Lower bounds from spin-reflection positivity for an open chain of 14 sites in the attractive Hubbard model

The 14 sites have one orbital each, and the 13 bonds are 1–2–…–14. The Hamiltonian is H = −t Σ hᵢⱼ + U Σ nᵢ↑nᵢ↓, where hᵢⱼ = Σσ (c†ᵢσ cⱼσ + h.c.) hops along a bond. Here t = 1 and U = −8, so energies are in units of t.

E(N) is the lowest energy of this finite lattice model with N electrons. We certify E(6) and its even neighbours.

Bounds are rounded outwards (lower ones down, upper ones up), unless marked ≈. Differences and percentages come from the printed numbers, and errors marked < are rounded up.

Every multiplet of 6 electrons has a state with three of each spin. Its amplitudes form a 364×364 matrix W, indexed by the up and down occupations a and b. H acts as L(W) = TW + WT + D∘W, where T is the one-body operator for three spinless fermions, ∘ multiplies entries and D(a, b) = −8a·b. So D is minus a Gram matrix.

Replacing a Hermitian W by |W| can't raise that term and changes no other, so some lowest state has W₀ ⪰ 0 (Lieb). If W ≻ 0 and L(W) ⪰ eW, then E(6) tr(W₀W) = tr(W₀L(W)) ≥ e tr(W₀W). This matrix form of Barta's bound needs only 364×364 factorizations for 132,496 amplitudes. The one-electron levels are ±1.956, ±1.827, ±1.618, ±1.338, ±1, ±0.618 and ±0.209. W = 1 has L(W) = 2T − 24, so the lowest three give e ≈ 2×(−5.401) − 24 = −34.802. The best determinant found gives −25.51202 and a converged Lanczos vector −26.64942. Errors below are measured from the latter, as shares of the correlation energy between the two, 1.13740.

The matrix exp(−βT) is a number-projected BCS state, and multiplying its entries by exp(−gD), a Gutzwiller factor, keeps it positive. With tr W² = 1 and δ = 10⁻⁷ added to the diagonal, the largest e and the Rayleigh quotient bracket E(6) (a dash is below −100):

β | g = 0 | g = 0.05 | g = 0.1 | g = 0.2 | g = 0.3
0.1 | [−31.1, −25.4] | [−32.2, −25.0] | [−33.0, −24.7] | [−34.0, −24.3] | [−34.5, −24.1]
0.2 | [−28.3, −26.18] | [−30.0, −25.81] | [−31.3, −25.3] | [−33.1, −24.6] | [−34.0, −24.3]
0.3 | [−34.2, −26.19] | [−28.2, −26.21] | [−29.9, −25.82] | [−32.3, −24.9] | [−33.7, −24.4]
0.5 | [−64, −25.0] | [−33.1, −26.23] | [−27.61, −26.31] | [−30.9, −25.4] | [−32.9, −24.7]
1 | [–, −21.4] | [−53, −24.6] | [−31.9, −26.15] | [−28.8, −26.09] | [−31.5, −25.1]
2 | [–, −18.6] | [−64, −22.3] | [−41, −24.9] | [−31.5, −26.19] | [−31.0, −25.4]

The best lower bound here, at β = 0.5 and g = 0.1, errs by 84%, and the best upper bound, at the same point, by 30%. Lanczos vectors grown from W = 1 needn't be positive, so δ is tuned for their lower bounds.

steps | least eigenvalue of W | δ | E(6) ≥ | error | E(6) ≤ | error
4 | 0.007 | 0.03 | −28.01 | 120% | −26.308 | 30%
8 | −0.02 | 0.03 | −28.97 | 204% | −26.546 | 9.1%
12 | −0.01 | 0.03 | −30.65 | 352% | −26.609 | 3.6%
16 | −0.01 | 0.1 | −31.60 | 435% | −26.632 | 1.5%
24 | −0.002 | 0.01 | −31.53 | 429% | −26.6465 | 0.26%
32 | −7×10⁻⁴ | 0.003 | −30.54 | 342% | −26.64913 | 0.025%
48 | −9×10⁻⁵ | 3×10⁻⁴ | −28.91 | 199% | −26.64942 | <0.0009%

After 157 Lanczos steps, W's eigenvalues begin 0.351, 0.257, 0.232, 0.221 and 0.193. With δ = 10⁻¹⁰ it proves −26.64944 ≤ E(6) ≤ −26.64942, in 1.6 s. Other sectors go the same way.

N | size of W | free electrons | E(N) ≥ | E(N) ≤ | E(N) − E(N − 2)
2 | 14 | −3.912 | −8.9329 | −8.9328 | –
4 | 91 | −7.566 | −17.8273 | −17.8272 | [−8.8945, −8.8943]
6 | 364 | −10.802 | −26.6495 | −26.6494 | [−8.8223, −8.8221]
8 | 1001 | −13.478 | −35.3599 | −35.3593 | [−8.7105, −8.7098]

So at N = 6 the next pair costs 0.1116 to 0.1125 more than the last, against 0.560 for free electrons.